From D towards DQG, one inequality at a time: the octatetraene radical cation (C₈H₁₀⁺), (5e, 5o)

The model geometry is planar C2h, with these bond lengths in Å: C1–C2, C7–C8 1.35; C2–C3, C6–C7 1.41; C3–C4, C5–C6 1.38; C4–C5 1.40; C1–H1, C8–H9 1.08; C1–H2, C8–H10 1.08; C2–H3, C7–H8 1.08; C3–H4, C6–H7 1.08; C4–H5, C5–H6 1.08. Angles: C5–C4–C3 123°, C2–C3–C4 123°, C1–C2–C3 122°, H5–C4–C3 119°, H4–C3–C4 119°, H3–C2–C3 118°, H1–C1–C2 122°, H2–C1–C2 122°. Dihedrals: C5–C4–C3–C2 180°, C6–C5–C4–C3 180°, C1–C2–C3–C4 180°, H1–C1–C2–C3 180°. H is the Coulomb Hamiltonian of 5 electrons in the 5 natural orbitals of a ²Bg CASSCF/6-31G solution, with 26 inner orbitals (13 ag, 1 au, 12 bu) kept full. This finite model is defined by its integrals in double precision, and its lower bounds say nothing about the continuum.

Orbitals (C2h labels; main atomic weights):
1 (bg): π(C–C); C2/C7 2p 46%, C1/C8 2p 26%
2 (au): π(C1–C2, C7–C8); C2/C7 2p 49%, C1/C8 2p 41%
3 (bg): mixed π; C3/C6 2p 40%, C1/C8 2p 32%
4 (au): π*(C1–C2, C7–C8); C1/C8 2p 59%, C2/C7 2p 34%
5 (bg): π*(C1–C2, C7–C8); C2/C7 2p 47%, C1/C8 2p 41%

The determinant Φ with occupations |22100⟩ and unpaired spins up lies at −308.3432 hartree. E is H's lowest doublet eigenvalue, in millihartree (mEh) from there, and −E will be called the correlation energy. Starting from the D lower bound, how much does each short violated inequality of type Q or G buy?

Energy bounds are rounded outwards (lower ones down, upper ones up). The gaps and percentages that follow come from the printed numbers.

⟨H⟩ is linear in the one- and two-electron density matrices (the moments), so its minimum under conditions that every state obeys is a lower bound, here certified in interval arithmetic. The minimizing moments are called the optimum. With annihilators a, occupations n = a†a and their total N, ⟨B†B⟩ ≥ 0 for any linear combination B of monomials aa (D), a†a† (Q) or a†a (G). With S_z = S = 1/2, the sum rules are ⟨X(N↑ − 3)⟩ = ⟨X(N↓ − 2)⟩ = ⟨XS₊⟩ = 0 for X = 1 or a†a.

Full CI (39 ²Bg functions) gives a state Ψ with the leading weights |22100⟩ 0.894, |11111⟩ 0.025, |21110⟩ 0.021, |12101⟩ 0.014, |20120⟩ 0.013, |20102⟩ 0.0066 and occupations 1.931, 1.899, 0.995, 0.101, 0.074. Ψ proves E ≤ −58.696 and is numerically exact, so a lower bound's gap to that is its own slack. D gives E ≥ −1173.6, a gap of 1899% of the correlation energy, and DQG gives E ≥ −59.945 (2.1%, in 0.08 s). Each step below finds a few monomials that expose a violation in the last optimum, imposes the condition on all their combinations (a small block of its matrix), and minimizes again. Progress is given as a share of the way from D to DQG. Moments are uncertified, and those of the D optimum include the occupations 2.300, 2.457, 0.145, 0.043, 0.055.

Step 1. The optimum violates G on orbitals 1 [π(C–C)] and 2 [π(C1–C2, C7–C8)]. Take B₁ = a†₁↑a₂↓ and B₂ = a†₂↑a₁↓.
rounded mean of | Ψ | D
B₁†B₁ = (1−n₁↑)n₂↓ = n₂↓ − n₁↑n₂↓ | 0.012 | 0.077
B₂†B₂ = n₁↓(1−n₂↑) = n₁↓ − n₁↓n₂↑ | 0.025 | 0.014
B₁†B₂ = a†₂↓a₁↑a†₂↑a₁↓ = −a†₂↑a†₂↓a₁↓a₁↑ | −0.014 | 1.808
In the last column the cross term's size exceeds the Cauchy–Schwarz limit √(0.077×0.014) = 0.033. For B = B₁ − B₂, ⟨B†B⟩ = 0.077 + 0.014 − 2×1.808 = −3.525, against 0.065 in Ψ. Then E ≥ −768.0, up by 405.6, and 36% of the way.

Step 2. The optimum violates G on orbitals 1 [π(C–C)] and 2 [π(C1–C2, C7–C8)]. For B = a†₂↑a₁↑, B†B = n₁↑(1−n₂↑) = n₁↑ − n₁↑n₂↑ has the mean 0.040 in Ψ, but −0.882 in that optimum. Then E ≥ −754.2, up by 13.8, and 38% of the way.

Step 3. The optimum violates G on orbitals 1 [π(C–C)], 2 [π(C1–C2, C7–C8)] and 3 [mixed π]. Take B₁ = a†₂↓a₃↓ and B₂ = a†₁↑a₂↑.
rounded mean of | Ψ | after step 2
B₁†B₁ = (1−n₂↓)n₃↓ = n₃↓ − n₂↓n₃↓ | 0.017 | 0.122
B₂†B₂ = (1−n₁↑)n₂↑ = n₂↑ − n₁↑n₂↑ | 0.026 | −0.060
B₁†B₂ = a†₃↓a₂↓a†₁↑a₂↑ = a†₁↑a†₃↓a₂↓a₂↑ | 0.002 | −0.721
The last column's −0.060 for B₂ is already impossible, and the cross term makes it worse. For B = B₁ + B₂, ⟨B†B⟩ = 0.122 − 0.060 − 2×0.721 = −1.380, against 0.047 in Ψ. Then E ≥ −731.8, up by 22.4, and 40% of the way.

Step 4. The optimum violates G on orbitals 1 [π(C–C)], 2 [π(C1–C2, C7–C8)] and 4 [π*(C1–C2, C7–C8)]. Take B₁ = a†₁↓a₄↓ and B₂ = a†₂↑a₁↑.
rounded mean of | Ψ | after step 3
B₁†B₁ = (1−n₁↓)n₄↓ = n₄↓ − n₁↓n₄↓ | 0.018 | 0.121
B₂†B₂ = n₁↑(1−n₂↑) = n₁↑ − n₁↑n₂↑ | 0.040 | 0.110
B₁†B₂ = a†₄↓a₁↓a†₂↑a₁↑ = a†₂↑a†₄↓a₁↓a₁↑ | −0.004 | −0.623
In the last column the cross term's size exceeds the Cauchy–Schwarz limit √(0.121×0.110) = 0.115. For B = B₁ + B₂, ⟨B†B⟩ = 0.121 + 0.110 − 2×0.623 = −1.015, against 0.050 in Ψ. Then E ≥ −719.7, up by 12.1, and 41% of the way.

Step 5. The optimum violates Q on orbitals 1 [π(C–C)] and 2 [π(C1–C2, C7–C8)]. For B = a†₁↑a†₂↓, B†B = (1−n₁↑)(1−n₂↓) = 1 − n₁↑ − n₂↓ + n₁↑n₂↓ has the mean 0.014 in Ψ, but −0.416 in that optimum. Then E ≥ −666.7, up by 53.0, and 46% of the way.

Step 6. The optimum violates Q on orbitals 1 [π(C–C)] and 2 [π(C1–C2, C7–C8)]. For B = a†₁↓a†₂↑, B†B = (1−n₁↓)(1−n₂↑) = 1 − n₁↓ − n₂↑ + n₁↓n₂↑ has the mean 0.017 in Ψ, but −0.454 in that optimum. Then E ≥ −641.2, up by 25.5, and 48% of the way.

Step 7. The optimum violates Q on orbitals 1 [π(C–C)] and 2 [π(C1–C2, C7–C8)]. Take B₁ = a†₁↓a†₂↑ and B₂ = a†₁↑a†₂↓.
rounded mean of | Ψ | after step 6
B₁†B₁ = (1−n₁↓)(1−n₂↑) = 1 − n₁↓ − n₂↑ + n₁↓n₂↑ | 0.017 | 0.000
B₂†B₂ = (1−n₁↑)(1−n₂↓) = 1 − n₁↑ − n₂↓ + n₁↑n₂↓ | 0.014 | 0.000
B₁†B₂ = a₂↑a₁↓a†₁↑a†₂↓ = a†₁↑a†₂↓a₂↑a₁↓ | −0.013 | 0.414
In the last column B₁ has a mean square of about zero, which by Cauchy–Schwarz leaves no room for such a cross term. For B = B₁ − B₂, ⟨B†B⟩ = 0.000 + 0.000 − 2×0.414 = −0.828, against 0.057 in Ψ. Then E ≥ −596.2, up by 45.0, and 52% of the way.

Step 8. The optimum violates G on orbitals 1 [π(C–C)], 2 [π(C1–C2, C7–C8)], 3 [mixed π] and 4 [π*(C1–C2, C7–C8)]. Take B₁ = a†₁↑a₃↓ and B₂ = a†₂↑a₄↓.
rounded mean of | Ψ | after step 7
B₁†B₁ = (1−n₁↑)n₃↓ = n₃↓ − n₁↑n₃↓ | 0.001 | 0.007
B₂†B₂ = (1−n₂↑)n₄↓ = n₄↓ − n₂↑n₄↓ | 0.022 | −0.043
B₁†B₂ = a†₃↓a₁↑a†₂↑a₄↓ = −a†₂↑a†₃↓a₄↓a₁↑ | −0.003 | −0.617
The last column's −0.043 for B₂ is already impossible, and the cross term makes it worse. For B = B₁ + B₂, ⟨B†B⟩ = 0.007 − 0.043 − 2×0.617 = −1.270, against 0.017 in Ψ. Then E ≥ −571.8, up by 24.4, and 54% of the way.

Step 9. The optimum violates G on orbitals 1 [π(C–C)], 2 [π(C1–C2, C7–C8)] and 4, 5 [π*(C1–C2, C7–C8)]. Take B₁ = a†₄↑a₅↑ and B₂ = a†₂↓a₁↓.
rounded mean of | Ψ | after step 8
B₁†B₁ = (1−n₄↑)n₅↑ = n₅↑ − n₄↑n₅↑ | 0.041 | 0.078
B₂†B₂ = n₁↓(1−n₂↓) = n₁↓ − n₁↓n₂↓ | 0.057 | 0.050
B₁†B₂ = a†₅↑a₄↑a†₂↓a₁↓ = a†₂↓a†₅↑a₄↑a₁↓ | 0.028 | 0.716
In the last column the cross term's size exceeds the Cauchy–Schwarz limit √(0.078×0.050) = 0.062. For B = B₁ − B₂, ⟨B†B⟩ = 0.078 + 0.050 − 2×0.716 = −1.304, against 0.042 in Ψ. Then E ≥ −564.6, up by 7.2, and 55% of the way.

Step 10. The optimum violates G on orbitals 1 [π(C–C)], 2 [π(C1–C2, C7–C8)] and 4, 5 [π*(C1–C2, C7–C8)]. Take B₁ = a†₁↓a₂↓ and B₂ = a†₄↑a₅↑.
rounded mean of | Ψ | after step 9
B₁†B₁ = (1−n₁↓)n₂↓ = n₂↓ − n₁↓n₂↓ | 0.040 | 0.295
B₂†B₂ = (1−n₄↑)n₅↑ = n₅↑ − n₄↑n₅↑ | 0.041 | 0.284
B₁†B₂ = a†₂↓a₁↓a†₄↑a₅↑ = a†₂↓a†₄↑a₅↑a₁↓ | 0.016 | 0.668
In the last column the cross term's size exceeds the Cauchy–Schwarz limit √(0.295×0.284) = 0.289. For B = B₁ − B₂, ⟨B†B⟩ = 0.295 + 0.284 − 2×0.668 = −0.757, against 0.049 in Ψ. Then E ≥ −560.6, up by 4.0, and 55% of the way.

Some later steps, taken in the same way:
step | type | the block's lowest eigenvalue | E ≥ | of the way | gap over −E
15 | Q | −0.40 | −506.5 | 60% | 763%
20 | Q | −0.27 | −454.2 | 65% | 674%
30 | Q | −0.19 | −387.7 | 71% | 561%
40 | G | −0.17 | −343.1 | 75% | 485%

At step 10, withdrawing the block of step 1, 2, 3, 4, 5, 6, 7, 8, 9 or 10 would cost 135.8, under 0.1, under 0.1, 0.1, under 0.1, under 0.1, 70.1, 26.9, 10.2 or 4.0 mEh. After step 40, the whole matrices still have an eigenvalue of −0.38 in Q and −1.4 in G.